Seven quantum particles joined as a network of 13 bonds: bounds from springs

Seven distinguishable particles of mass 1 move in the two-dimensional continuum at zero total momentum. They are bonded along 12, 13, 14, 15, 23, 24, 25, 26, 36, 37, 45, 47, 56, and H = Σpᵢ²/2mᵢ + Σ_bonds v(r), with ħ = 1. Bound the ground-state energy E for v = −1/r and v = r.

Bounds are rounded outwards (lower ones down, upper ones up), and the constants in their formulas in the safe direction. Percentages come from the printed numbers.

If the kinetic energy is at least Σap², with each p conjugate to its bond, then E is at least the sum of the lowest levels e(a) of ap² + v. The naive split divides each particle's 1/2m equally among its bonds. Any springs kr²/2 on the bonds give a split that wastes nothing: if their ground state has ⟨r²⟩ = D on a bond, then a = kD²/2 and p = Σₗ⟨rₗ·r⟩pₗ/⟨r²⟩ (optimized Hall–Post). In the tables D, a and e are rounded down in turn, and sums count each bond of a row. For k = 1 the normal modes' z = ω² solve z⁶ − 26z⁵ + 274z⁴ − 1492z³ + 4406z² − 6652z + 3983 = 0, and are 1.82, 2.91, 3.92, 5.27, 5.81, 6.27, so Σω = ΣD ≈ 12.24.
bonds | naive a | D | a
12 | 1/8 + 1/10 = 9/40 | 0.864198 | 0.373419
13 | 1/8 + 1/8 = 1/4 | 0.932396 | 0.434681
14 | 1/8 + 1/8 = 1/4 | 0.913384 | 0.417135
15 | 1/8 + 1/8 = 1/4 | 0.910315 | 0.414336
23 | 1/10 + 1/8 = 9/40 | 0.882548 | 0.389445
24 | 1/10 + 1/8 = 9/40 | 0.884687 | 0.391335
25 | 1/10 + 1/8 = 9/40 | 0.862987 | 0.372373
26 | 1/10 + 1/6 = 4/15 | 0.930256 | 0.432688
36 | 1/8 + 1/6 = 7/24 | 0.983341 | 0.483479
37 | 1/8 + 1/4 = 3/8 | 1.090243 | 0.594314
45 | 1/8 + 1/8 = 1/4 | 0.920732 | 0.423873
47 | 1/8 + 1/4 = 3/8 | 1.090623 | 0.594729
56 | 1/8 + 1/6 = 7/24 | 0.978893 | 0.479115

For v = −1/r, scaling gives e(a) = −1/a. The best springs obey k ∝ 1/D^(3/2), solved by iteration (0.07 s) and rounded.
bond | naive e | e at k = 1 | tuned k | D | a | e
12 | −4.445 | −2.678 | 1 | 0.8995 | 0.4045 | −2.473
13 | −4.000 | −2.301 | 0.8 | 1.0442 | 0.4361 | −2.294
14 | −4.000 | −2.398 | 0.86 | 0.9941 | 0.4249 | −2.354
15 | −4.000 | −2.414 | 0.9 | 0.9665 | 0.4203 | −2.380
23 | −4.445 | −2.568 | 0.88 | 0.9789 | 0.4216 | −2.372
24 | −4.445 | −2.556 | 0.92 | 0.9524 | 0.4172 | −2.397
25 | −4.445 | −2.686 | 0.99 | 0.9055 | 0.4058 | −2.465
26 | −3.750 | −2.312 | 0.81 | 1.0372 | 0.4356 | −2.296
36 | −3.429 | −2.069 | 0.69 | 1.1503 | 0.4565 | −2.191
37 | −2.667 | −1.683 | 0.45 | 1.5284 | 0.5256 | −1.903
45 | −4.000 | −2.360 | 0.85 | 1.0033 | 0.4278 | −2.338
47 | −2.667 | −1.682 | 0.46 | 1.5159 | 0.5285 | −1.893
56 | −3.429 | −2.088 | 0.73 | 1.1089 | 0.4488 | −2.229
Summing over bonds gives E ≥ −49.722 (naive), −29.795 (k = 1) and −29.585 (tuned k). Parabolas α + 1.88 kr²/2 that touch v lie above it, so envelope theory gives Σα + Σω ≤ −22.167 + 10.776 × √1.88, and E ≤ −7.391. A Gaussian with variances sD has ⟨H⟩ ≤ 2.6939/s − 15.819/√s, so E ≤ −23.222 at s = 0.116. Write it as exp(−ρ²/4s). Any function of this hyperradius ρ sees at most −0.89797∇² − 51.288/ρ in 12 dimensions, the operator that reproduces those terms, so E ≤ −24.209.
Thus −29.585 ≤ E ≤ −24.209. Relative to the best upper bound, the three splits fall short by 105%, 23% and 22%, and the envelope misses by 69%. Tuning the springs closes 4% of the gap left at k = 1.

For v = r, scaling gives e(a) ≥ 1.73721 a^(1/3). The best springs obey k ∝ 1/√D, solved by iteration (0.06 s) and rounded.
bond | naive e | e at k = 1 | tuned k | D | a | e
12 | 1.056 | 1.25098 | 1 | 0.871148 | 0.379449 | 1.25767
13 | 1.094 | 1.31595 | 0.96 | 0.952911 | 0.435858 | 1.31714
14 | 1.094 | 1.29800 | 0.97 | 0.929667 | 0.419176 | 1.30012
15 | 1.094 | 1.29509 | 0.97 | 0.923833 | 0.413931 | 1.29467
23 | 1.056 | 1.26862 | 0.98 | 0.899361 | 0.396336 | 1.27606
24 | 1.056 | 1.27067 | 0.99 | 0.897113 | 0.398381 | 1.27825
25 | 1.056 | 1.24981 | 1 | 0.872185 | 0.380353 | 1.25867
26 | 1.118 | 1.31394 | 0.96 | 0.950552 | 0.433703 | 1.31497
36 | 1.152 | 1.36346 | 0.93 | 1.014445 | 0.478530 | 1.35879
37 | 1.252 | 1.46057 | 0.87 | 1.157190 | 0.582503 | 1.45083
45 | 1.094 | 1.30496 | 0.96 | 0.938921 | 0.423154 | 1.30422
47 | 1.252 | 1.46091 | 0.87 | 1.156654 | 0.581964 | 1.45038
56 | 1.152 | 1.35935 | 0.93 | 1.006318 | 0.470894 | 1.35153
Summing over bonds gives E ≥ 14.526 (naive), 17.21231 (k = 1) and 17.21330 (tuned k). Parabolas α + 1.09 kr²/2 that touch v lie above it, so envelope theory gives Σα + Σω ≤ 6.270 + 11.932 × √1.09, and E ≤ 18.728. A Gaussian with variances sD has ⟨H⟩ ≤ 2.9830/s + 16.005 √s, so E ≤ 17.278 at s = 0.518. Functions of its hyperradius see at most −0.99434∇² + 4.7174 ρ in 12 dimensions, so E ≤ 17.263.
Thus 17.21330 ≤ E ≤ 17.263. Relative to the best upper bound, the three splits fall short by 16%, 0.29% and 0.29%, and the envelope misses by 8.5%. Tuning the springs closes 2% of the gap left at k = 1.